Local energies for the quantum Fredrickson–Andersen model on a square

The bonds ⟨ij⟩ are 1–2, 1–4, 2–3, 3–4. Each site is 0 or 1 (excited, at energy δ), and at least one is excited. A site flips with amplitude −g times its number of excited neighbours. Enclose the lowest eigenvalue E₀ for
  (a) g = 3; δ = 8
  (b) g = 1; δ = 12
  (c) g = 2; δ = 3

Bounds are rounded outwards (lower ones down, upper ones up). Percentages come from the rounded numbers as printed.

(a) No off-diagonal element is positive, so by Perron–Frobenius some ground state is nonnegative and has every symmetry. Up to the site permutations (1 2 3 4) and (1 3), the amplitudes (with their weights) are ψ₁ on 1000 (4), ψ₂ on 1100 (4), ψ₃ on 1010 (2), ψ₄ on 1110 (4), ψ₅ on 1111 (1). The weight w counts the configurations that share an amplitude. H is symmetric for the squared norm Σ wψ², and ⟨H⟩ = Σ wψ(Hψ)/Σ wψ². On the amplitudes, H acts as
  (Hψ)₁ = 8ψ₁ − 6ψ₂
  (Hψ)₂ = −6ψ₁ + 16ψ₂ − 6ψ₄
  (Hψ)₃ = 16ψ₃ − 12ψ₄
  (Hψ)₄ = −6ψ₂ − 6ψ₃ + 24ψ₄ − 6ψ₅
  (Hψ)₅ = −24ψ₄ + 32ψ₅
The row sums are 2, 4, 4, 6, 8, so E₀ ≥ 2 (Gershgorin).

For any positive ψ, the lowest level is a weighted average of the entry-by-entry ratios Hψ/ψ, as the overlap of ψ with that nonnegative ground state shows. So the least ratio is a lower bound (Barta), while ⟨H⟩ is an upper bound. ψ = (5, 4, 3, 3, 3) gives Hψ = (16, 16, 12, 12, 24), with ratios 3.2, 4, 4, 4, 8. The least gives E₀ ≥ 16/5 = 3.2, and ⟨H⟩ = (320 + 256 + 72 + 144 + 72)/(100 + 64 + 18 + 36 + 9) = 864/227 ≤ 3.8062.

ψ = (19, 14, 10, 10, 9) gives Hψ = (68, 50, 40, 42, 48), with ratios of about 3.58, 3.57, 4, 4.2, 5.33. The least gives E₀ ≥ 25/7 ≥ 3.5714, and ⟨H⟩ = (5168 + 2800 + 800 + 1680 + 432)/(1444 + 784 + 200 + 400 + 81) ≤ 3.7402.

ψ = (88, 63, 40, 41, 35) gives Hψ = (326, 234, 148, 156, 136), with ratios of about 3.70, 3.71, 3.7, 3.80, 3.89. The least gives E₀ ≥ 37/10 = 3.7, and ⟨H⟩ = (114752 + 58968 + 11840 + 25584 + 4760)/(30976 + 15876 + 3200 + 6724 + 1225) ≤ 3.7225.

Hence 3.7 ≤ E₀ ≤ 3.7225, a gap of 0.53% of the trial energy's depth below the best unsymmetrized configuration (at 8). Numerically (uncertified) E₀ ≈ 3.7222, so the lower bound has 99% of the slack.

(b) Now
  (Hψ)₁ = 12ψ₁ − 2ψ₂
  (Hψ)₂ = −2ψ₁ + 24ψ₂ − 2ψ₄
  (Hψ)₃ = 24ψ₃ − 4ψ₄
  (Hψ)₄ = −2ψ₂ − 2ψ₃ + 36ψ₄ − 2ψ₅
  (Hψ)₅ = −8ψ₄ + 48ψ₅
The row sums are 10, 20, 20, 30, 40, so E₀ ≥ 10.

ψ = (5, 1, 1, 1, 1) gives Hψ = (58, 12, 20, 30, 40), with ratios 11.6, 12, 20, 30, 40. The least gives E₀ ≥ 58/5 = 11.6, and ⟨H⟩ = (1160 + 48 + 40 + 120 + 40)/(100 + 4 + 2 + 4 + 1) = 1408/111 ≤ 12.6847.

ψ = (17, 3, 1, 1, 1) gives Hψ = (198, 36, 20, 26, 40), with ratios of about 11.65, 12, 20, 26, 40. The least gives E₀ ≥ 198/17 ≥ 11.6470, and ⟨H⟩ = (13464 + 432 + 40 + 104 + 40)/(1156 + 36 + 2 + 4 + 1) = 1280/109 ≤ 11.7432.

ψ = (36, 6, 1, 1, 1) gives Hψ = (420, 70, 20, 20, 40), with ratios of about 11.67, 11.67, 20, 20, 40. The least gives E₀ ≥ 35/3 ≥ 11.6666, and ⟨H⟩ = (60480 + 1680 + 40 + 80 + 40)/(5184 + 144 + 2 + 4 + 1) ≤ 11.6814.

Hence 11.6666 ≤ E₀ ≤ 11.6814, a gap of 4.6% of the trial energy's depth below the best unsymmetrized configuration (at 12). Numerically E₀ ≈ 11.6710, so the upper bound has 70% of the slack.

(c) Now
  (Hψ)₁ = 3ψ₁ − 4ψ₂
  (Hψ)₂ = −4ψ₁ + 6ψ₂ − 4ψ₄
  (Hψ)₃ = 6ψ₃ − 8ψ₄
  (Hψ)₄ = −4ψ₂ − 4ψ₃ + 9ψ₄ − 4ψ₅
  (Hψ)₅ = −16ψ₄ + 12ψ₅
The row sums are −1, −2, −2, −3, −4, so E₀ ≥ −4.

ψ = (2, 3, 4, 4, 5) gives Hψ = (−6, −6, −8, −12, −4), with ratios −3, −2, −2, −3, −0.8. The least gives E₀ ≥ −3, and ⟨H⟩ = (−48 − 72 − 64 − 192 − 20)/(16 + 36 + 32 + 64 + 25) = −396/173 ≤ −2.2890.

ψ = (11, 14, 17, 18, 20) gives Hψ = (−23, −32, −42, −42, −48), with ratios of about −2.09, −2.29, −2.47, −2.33, −2.4. The least gives E₀ ≥ −42/17 ≥ −2.4706, and ⟨H⟩ = (−1012 − 1792 − 1428 − 3024 − 960)/(484 + 784 + 578 + 1296 + 400) = −4108/1771 ≤ −2.3195.

ψ = (44, 58, 74, 77, 86) gives Hψ = (−100, −136, −172, −179, −200), with ratios of about −2.27, −2.34, −2.32, −2.32, −2.33. The least gives E₀ ≥ −68/29 ≥ −2.3449, and ⟨H⟩ = (−17600 − 31552 − 25456 − 55132 − 17200)/(7744 + 13456 + 10952 + 23716 + 7396) ≤ −2.3226.

Hence −2.3449 ≤ E₀ ≤ −2.3226, a gap of 0.42% of the trial energy's depth below the best unsymmetrized configuration (at 3). Numerically E₀ ≈ −2.3227, so the lower bound has over 99% of the slack.